Rotational levels of ¹³³Cs⁷⁹Br up to J = 80

For the ¹Σ⁺ state of ¹³³Cs⁷⁹Br, let ρ = r/(3.139 Å) > 0 be the scaled bond length and z = 1 − 1/ρ. At rotational quantum number J, in cm⁻¹,

H_J = 0.03455(−d²/dρ² + J(J + 1)/ρ²) + V, V = 147700z² − 208000z³ − 85000z⁴ + 5000z⁵ + 11000000z⁶.

The constant B = 0.03455 belongs to the reduced mass 49.516 u. V was fitted to CCSD(T)/def2-TZVPP energies from 2.87 to 3.50 Å (rms error 0.3 cm⁻¹ about its unrounded minimum) and made to keep a single well outside that range; the rounded numbers define H_J.

Bound the lowest eigenvalue E(J) for J ≤ 80, and the rotational constant B₀ = 0.03455⟨1/ρ²⟩ of the J = 0 state. All claims are about this model, not about experiment.

Bounds, including the coefficients of linear ones, the range of B₀'s percentage change and any figure marked "at least", are rounded outwards (lower ones down, upper ones up). Gaps and percentages come from the printed numbers.

By Sturm's theorem V ≥ 119300(z − 0.0002)² − 0.03 for all z < 1. The right side is Kratzer's potential, 119300/ρ² − 238552.3/ρ + 119252.3. Its 1/ρ² term joins the centrifugal one, leaving a Coulomb problem at any J. With g = 119300/0.03455 = 3452966.71 and n = ½ + √(g + (J + ½)²),

E(J) ≥ 119300·0.9998²·(1 − g/n²) − 0.03.

At J = 0, n = 1858.716071 and E ≥ 64.1; at J = 80, n = 1860.458861 and E ≥ 287.3. The curve 119000z², also under V and with its own g = 3444283.65, gives a lower bound β on the next level when n is raised by 1.

Trial functions ρ^p exp(−bρ) have rational moments. For J = 0 take p = 2066.06 and b = 2064, so that (4132.12 − k)⟨zᵏ⁺¹⟩ = (4.12 − 2k)⟨zᵏ⟩ + k⟨zᵏ⁻¹⟩ and ⟨z⟩ = 0.000997, ⟨z²⟩ = 0.000242577, ⟨z³⟩ = 4.899×10⁻⁷, ⟨z⁴⟩ = 1.76×10⁻⁷, ⟨z⁵⟩ = 3.09×10⁻¹⁰ and ⟨z⁶⟩ = 2.13×10⁻¹⁰. The kinetic energy is 0.03455·2064²/4131.12 = 35.6287 and ⟨V⟩ = 35.8286 − 0.1019 − 0.0150 + 2×10⁻⁶ + 0.0023. The sum ε, rounded up below, is an upper bound, and with the variance σ² Temple's lower bound is ε − σ²/(β − ε).

J | Kratzer's bound | p | b | ε | σ² | β | Temple's bound
0 | 64.1 | 2066.06 | 2064 | 71.343 | 3.68 | 192.1 | 71.312
20 | 78.6 | 2065.3 | 2063 | 85.828 | 3.69 | 206.6 | 85.796
40 | 120.6 | 2062.85 | 2060 | 127.884 | 3.71 | 248.6 | 127.853
60 | 190.2 | 2063.8 | 2060 | 197.467 | 3.68 | 318.1 | 197.435
80 | 287.3 | 2061.2 | 2056 | 294.496 | 3.68 | 415 | 294.464

At J = 80 the gap between the bounds, relative to the rotational energy 223.2, is 3.2% with Kratzer's curve (200 ms) and 0.014% with Temple's (70 ms, given β). Mixing in the powers ρ^(p−2) to ρ^(p+2) gives [294.486565, 294.486575], or 4.5×10⁻⁶% (4 ms, given β, p and b), and with ρ^(p−4) to ρ^(p+4) the gap is 4.5×10⁻⁷% (8 ms). Those nine functions give 71.334157 ≤ E(0) ≤ 71.334158, 85.818353 ≤ E(20) ≤ 85.818354, 127.875298 ≤ E(40) ≤ 127.875299, 197.457566 ≤ E(60) ≤ 197.457567 and 294.486573 ≤ E(80) ≤ 294.486574.

H_J is linear in λ = J(J + 1), so E is a minimum of linear functions and concave in λ. It lies above the chord from λ = 0 to 6480, and below the line given by the J = 0 trial function, whose ⟨1/ρ²⟩ is 4128²/(4132.12·4131.12). For all 81 values of J at once,

71.334 + 0.0344371λ ≤ E(J) ≤ 71.343 + 0.0344895λ.

At J = 40 (λ = 1640) this reads 127.810844 ≤ E ≤ 127.90578. The chord loses 0.064 there, against 7.3 for Kratzer's curve.

B₀ is the slope at λ = 0, so it lies between the slopes of the chords on either side. The operator is just as well defined for the unphysical λ = ±¼. Thirteen functions give E ≥ 71.32553470701 at λ = −¼, E ≤ 71.33415710285 at 0 and E ≥ 71.34277949766 at ¼, so 0.0344895792 ≤ B₀ ≤ 0.0344895834. Zero-point motion thus changes the rotational constant of ¹³³Cs⁷⁹Br by −0.1749% to −0.1748%. Dunham's first-order estimate, with ω = 2√(0.03455·147700) and a₁ = −208000/147700 − 2, is B + 3B²(1 + a₁)/ω = 0.0344896362, too high by at least 5.2×10⁻⁸.

Concavity also makes the rigid rotor E(0) + B₀λ an upper bound. Its certified excess, beside the usual centrifugal estimate (0.03455²/147700)λ², is:

J | excess | estimate
20 | [0.0014262, 0.0014301] | 0.001425654
40 | [0.0217678, 0.0217768] | 0.0217372
60 | [0.108449, 0.108468] | 0.108262
80 | [0.340056, 0.340086] | 0.339364

At J = 80 the estimate is too low by at least 0.00069.

Gaps and ratios use the printed bounds unless stated. Intermediate decimals and uncertified values are each rounded from full precision.